Consistent marginals for the spin-(2, 1) XXZ chain with single-ion anisotropy

Each cell n ∈ ℤ has spins aₙ and bₙ of lengths 2 and 1 (ħ = 1), and

H = Σₙ [aˣₙbˣₙ + aʸₙbʸₙ + bˣₙaˣₙ₊₁ + bʸₙaʸₙ₊₁ + 2 (aᶻₙbᶻₙ + bᶻₙaᶻₙ₊₁) + 0.5 [(aᶻₙ)² + (bᶻₙ)²]].

Bound the ground-state energy per cell, e, by requiring a cluster's density matrix to look translation invariant.

Gaps and percentages come from the printed, rounded numbers, unless stated otherwise.

On the consecutive sites a₁, b₁, a₂, b₂ (written a₁…b₂), sharing each term equally among its copies gives

K = (1/2) (aˣ₁bˣ₁ + aʸ₁bʸ₁ + aˣ₂bˣ₂ + aʸ₂bʸ₂) + bˣ₁aˣ₂ + bʸ₁aʸ₂ + aᶻ₁bᶻ₁ + aᶻ₂bᶻ₂ + 2 bᶻ₁aᶻ₂ + (1/4) [(aᶻ₁)² + (aᶻ₂)² + (bᶻ₁)² + (bᶻ₂)²],

whose translates add up to H. The lowest sectors of K begin at −5.742 for total Sᶻ = 0 (37 states), −6.086 for ±1 (34) and −6.1424 for ±2 (27). So e ≥ −6.1424 (bounds are verified and rounded outwards). Averaged over translations, the true state has the same reduced density matrix (marginal) on a₁b₁ and a₂b₂, and minimizing ⟨K⟩ under that condition raises the bound to −6.0462. To see what matters, each row below requires one more operator to have the same mean on all its copies in the cluster. Each was picked for its gain and simplicity, from up to 13 tried at that step.

operator | copies' means in the previous optimal density matrix | e ≥ | part of the full gain so far | lost if only this row is dropped (from unrounded values)
(aₙ·bₙ)² | 6.54, 7.54 | −6.1005 | 44% | under 0.1%
(bᶻₙ)² | 0.915, 0.960 | −6.0745 | 71% | 1%
aˣₙbˣₙ + aʸₙbʸₙ | −0.55, −0.64 | −6.0592 | 86% | 7%
aᶻₙbᶻₙ | −1.789, −1.800 | −6.0550 | 91% | 12%
(aᶻₙ)² | 3.797, 3.740 | −6.0465 | 99.7% | 9%

The multipliers of these conditions add terms that cancel between translates. Rounded, they give the certificate

K′ = 0.75 (aˣ₁bˣ₁ + aʸ₁bʸ₁) + 0.25 (aˣ₂bˣ₂ + aʸ₂bʸ₂) + bˣ₁aˣ₂ + bʸ₁aʸ₂ + 2 aᶻ₁bᶻ₁ + 2 bᶻ₁aᶻ₂ + 0.5 (aᶻ₁)² + 0.75 (bᶻ₁)² − 0.25 (bᶻ₂)².

The multiplier of (aₙ·bₙ)² rounds to zero. The lowest sectors of K′ begin at −5.876 for total Sᶻ = ±1, −6.0486 for ±2, −5.870 for ±3 and −5.973 for ±4. So e ≥ −6.0486. The last row's −6.0465 uses the multipliers before rounding, and the full −6.0462 uses all the conditions, in separate certificates.

Matrix-product states of bond dimension χ give e ≤ −6.004 (χ = 2), −6.01949 (χ = 4) and −6.0202 (χ = 8 to 32). The best product state found has −5.5000, so the correlation energy is about 0.5202. The table's three lower bounds impose no condition, equal means for the terms of H, and equal marginals. The gap from the third to −6.0202 is given relative to the correlation energy.

best cluster tried of each length | states | no condition | terms of H | marginals | gap | time
a₁b₁a₂ | 75 | −6.095 | −6.095 | −6.095 | 14% | 0.05 s
a₁…b₂ | 225 | −6.1424 | −6.0465 | −6.0462 | 5.0% | 0.1 s
a₁…a₃ | 1125 | −6.054 | −6.0236 | −6.0226 | 0.46% | 2 s

Hence −6.0226 ≤ e ≤ −6.0202. The lower bound comes from the marginals on a₁…a₃, by a separate certificate that is not printed. On a₁…a₃, operators outside H close 29% of the gap left at −6.0236.

uncertified mean | optimum on 4 spins | on 5 | trial state
aˣₙbˣₙ + aʸₙbʸₙ | −0.598 | −0.550 | −0.542
bˣₙaˣₙ₊₁ + bʸₙaʸₙ₊₁ | −0.598 | −0.550 | −0.542
aᶻₙbᶻₙ | −1.797 | −1.820 | −1.824
bᶻₙaᶻₙ₊₁ | −1.797 | −1.820 | −1.824
(aᶻₙ)² | 3.750 | 3.781 | 3.788
(bᶻₙ)² | 0.922 | 0.931 | 0.933
(aₙ·bₙ)² | 6.917 | 6.846 | 6.836

The optimum has entropy 1.00 bits on a₁…b₂ but 1.50 on a₁b₁, a drop that no translation-invariant state can have. On a₁…a₃ the drop is 0.071 bits.

With coefficient g on O = (aᶻₙ)² + (bᶻₙ)², equal marginals within a₁…a₃ and freshly optimized trial states with χ ≤ 16 give:

g | e ≥ | e ≤ | product state | gap | ⟨O⟩ at the optimum | in the trial state
0.25 | −7.20984 | −7.20887 | −6.75000 | 0.21% | 4.781 | 4.784
0.5 | −6.0226 | −6.0202 | −5.5000 | 0.46% | 4.712 | 4.720
0.75 | −4.8598 | −4.8515 | −4.2500 | 1.4% | 4.556 | 4.622
1 | −4.257 | −4.153 | −3.031 | 9.3% | 1.321 | 1.428
1.5 | −3.675 | −3.524 | −2.302 | 12% | 1.062 | 1.130